Ising model on the fluorite lattice, with J₁, J₃ and J₃′

The infinite fluorite lattice has sites (0,0,0) of type A and (1,1,−1), (1,1,1) of type B, repeated with periods (2,2,0), (2,0,2) and (0,2,2), with metric R² = x² + y² + z². Each site has a spin σ = ±1, and H = Σ J σᵢσⱼ, counting each pair once, with couplings labelled by symmetry class.

class | R² | example | pairs per site
1 | 3 | (0,0,0) to (1,1,1), A–B | 8/3
3 | 8 | (−1,−1,1) to (1,1,1), B–B | 4
3′ | 8 | (0,0,0) to (2,2,0), A–A | 2

Bound the ground-state energy per site, E₀, for (J₁, J₃, J₃′) = (2, 2, 1), (−2, 1, 1), (−5, 2, −3) and (4, 2, −1).

With spatial averages C = ⟨σᵢσⱼ⟩, the energy per site is E = (8/3)J₁C₁ + 4J₃C₃ + 2J₃′C₃′. An inequality that holds in every state of a small cluster can be averaged over all the cluster's symmetry images. That makes it a linear constraint on these moments in any configuration, periodic or not. Below, a, b, c, … are the values on a cluster's sites, in order, and brackets give the classes of their pairs. Each step adds a constraint that the last optimum violates, and minimizes E again. The steps were picked from a wider search, with the final certificate known.

For (2, 2, 1), E = (16/3)C₁ + 8C₃ + 2C₃′. Term by term, E ≥ −46/3 at the moments (C₁, C₃, C₃′) = (−1, −1, −1).
On the equilateral triangle a (1,1,−1), b (1,−1,1), c (3,1,1) [all pairs in class 3], ⟨(a+b+c)²⟩ = 3 + 6C₃ ≥ 1, as the sum is odd, so L₁ = 1 + 3C₃ ≥ 0. It was −2 at the last optimum; now linear programming gives E ≥ −10 at (−1, −1/3, −1).
On the triangle a (0,0,0), b (−1,−1,1), c (1,1,1) [ab, ac in class 1; bc in 3], (a+b+c)² ≥ 1 gives L₂ = 1 + 2C₁ + C₃ ≥ 0. It was −4/3; now E ≥ −58/9 at (−1/3, −1/3, −1).
On (0,0,0), (2,2,0), (2,0,2) [all pairs in class 3′], (a+b+c)² ≥ 1 gives L₃ = 1 + 3C₃′ ≥ 0. It was −2; now E ≥ −46/9 at (−1/3, −1/3, −1/3).
On the centred tetrahedron a (−1,−1,−1), b (1,1,−1), c (0,0,0), d (1,−1,1), e (−1,1,1) [ac, bc, cd, ce in 1; ab, ad, ae, bd, be, de in 3], ⟨(a+b+c+d+e)²⟩ = 5 + 8C₁ + 12C₃ ≥ 1, so L₄ = 1 + 2C₁ + 3C₃ ≥ 0. It was −2/3; now E ≥ −10/3 at (−1/2, 0, −1/3).
The certificate is E + 10/3 = (2/3)L₃ + (8/3)L₄, in which no term is negative. From above, a search of periodic cells suggests σ = −1 only where x − z ≡ 0 mod 4 (6-site cell). Per cell 8 of 16, 16 of 24 and 8 of 12 pairs are antiparallel, and the moments are (0, −1/3, −1/3), so E₀ = −10/3.
Relative to the ordering energy (a uniformly random configuration’s energy minus this one’s), 10/3, the gap went 360%, 200%, 93%, 53%, 0, and dropping one constraint reopens it to 40% (L₃) or 53% (L₄). The simpler choice of σ = +1 on type A and σ = −1 on type B has moments (−1, 1, 1), so the certificate's nonzero terms are L₃ = 4 and L₄ = 2, and it lies (2/3)·4 + (8/3)·2 = 8 above the lower bound.

For (−2, 1, 1), E = −(16/3)C₁ + 4C₃ + 2C₃′. With L₁ to L₄, E ≥ −22/3 at (1, −1/3, −1/3).
On the sites of L₂, (b+c−a)² ≥ 1 gives L₅ = 1 − 2C₁ + C₃ ≥ 0. It was −4/3; now E ≥ −34/9 at (1/3, −1/3, −1/3).
On the centred tetrahedron a (0,0,0), b (2,2,0), c (1,1,1), d (2,0,2), e (0,2,2) [ac, bc, cd, ce in 1; ab, ad, ae, bd, be, de in 3′], ⟨(a+b−c+d+e)²⟩ = 5 − 8C₁ + 12C₃′ ≥ 1, so L₆ = 1 − 2C₁ + 3C₃′ ≥ 0. It was −2/3; now E ≥ −10/3 at (1/3, −1/3, −1/9).
On the sites of L₄, ⟨(a+b−c+d+e)²⟩ = 5 − 8C₁ + 12C₃ ≥ 1, so L₇ = 1 − 2C₁ + 3C₃ ≥ 0. It was −2/3; now E ≥ −8/3 at (1/2, 0, 0).
The certificate is E + 8/3 = L₅ + (2/3)L₆ + L₇. Take σ = −1 only where x + y − z ≡ 0, 1, 7 mod 8 (6-site cell). Per cell 4 of 16, 12 of 24 and 6 of 12 pairs are antiparallel, which matches the optimum, so E₀ = −8/3.
Relative to the ordering energy, 8/3, the gap went 175%, 42%, 25%, 0, and dropping one constraint reopens it to 25% (L₅), 25% (L₆) or 25% (L₇). For general couplings the multipliers are −2J₁ − 2J₃ − J₃′ on L₅, 2J₃′/3 on L₆ and (2J₁ + 6J₃ + J₃′)/3 on L₇. Varying J₃′ alone, the proof holds for 0 ≤ J₃′ ≤ 2. Below 0 the structure is beaten by σ = −1 only at (1,1,1), (3,1,1), with periods (4,0,0), (0,4,0), (0,0,4) (12-site cell), with moments (1/2, 0, 1). Above 2 it is beaten by σ = −1 only where x − z ≡ 0 mod 4 (6-site cell), with moments (0, −1/3, −1/3).

For (−5, 2, −3), E = −(40/3)C₁ + 8C₃ − 6C₃′. With L₁ to L₇, E ≥ −38/3 at (1/2, 0, 1).
The certificate is E + 38/3 = 6L₅ + (2/3)L₇ + 6(1 − C₃′). Take σ = −1 only at (1,1,1), (3,1,1), with periods (4,0,0), (0,4,0), (0,0,4) (12-site cell). Per cell 8 of 32, 24 of 48 and 0 of 24 pairs are antiparallel, which matches the optimum, so E₀ = −38/3.
Relative to the ordering energy, 38/3, dropping one constraint reopens the gap to 32% (L₅) or 3.5% (L₇). For general couplings the multipliers are −2J₁ − 2J₃ on L₅, (2J₁ + 6J₃)/3 on L₇ and −2J₃′ on (1 − C₃′). Varying J₃′ alone, the proof holds for J₃′ ≤ 0. Above 0 the structure is beaten by σ = −1 only where x + y − z ≡ 0, 1, 7 mod 8 (6-site cell), with moments (1/2, 0, 0).

For (4, 2, −1), E = (32/3)C₁ + 8C₃ − 2C₃′. With L₁ to L₇, E ≥ −22/3 at (−1/2, 0, 1).
The certificate is E + 22/3 = 4L₂ + (4/3)L₄ + 2(1 − C₃′). Take σ = −1 only at (1,1,1), (1,3,1), (3,3,1), (1,1,3), (3,1,3), (3,3,3), with periods (4,0,0), (0,4,0), (0,0,4) (12-site cell). Per cell 24 of 32, 24 of 48 and 0 of 24 pairs are antiparallel, which matches the optimum, so E₀ = −22/3.
Relative to the ordering energy, 22/3, dropping one constraint reopens the gap to 36% (L₂) or 12% (L₄). As C₃ = −(1/2)L₂ + (1/2)L₄, any configuration within ε of E₀ has −(1/8)ε ≤ C₃ ≤ (3/8)ε.

The searches whose results were kept took 0.01 s, with candidate clusters and inequalities already listed.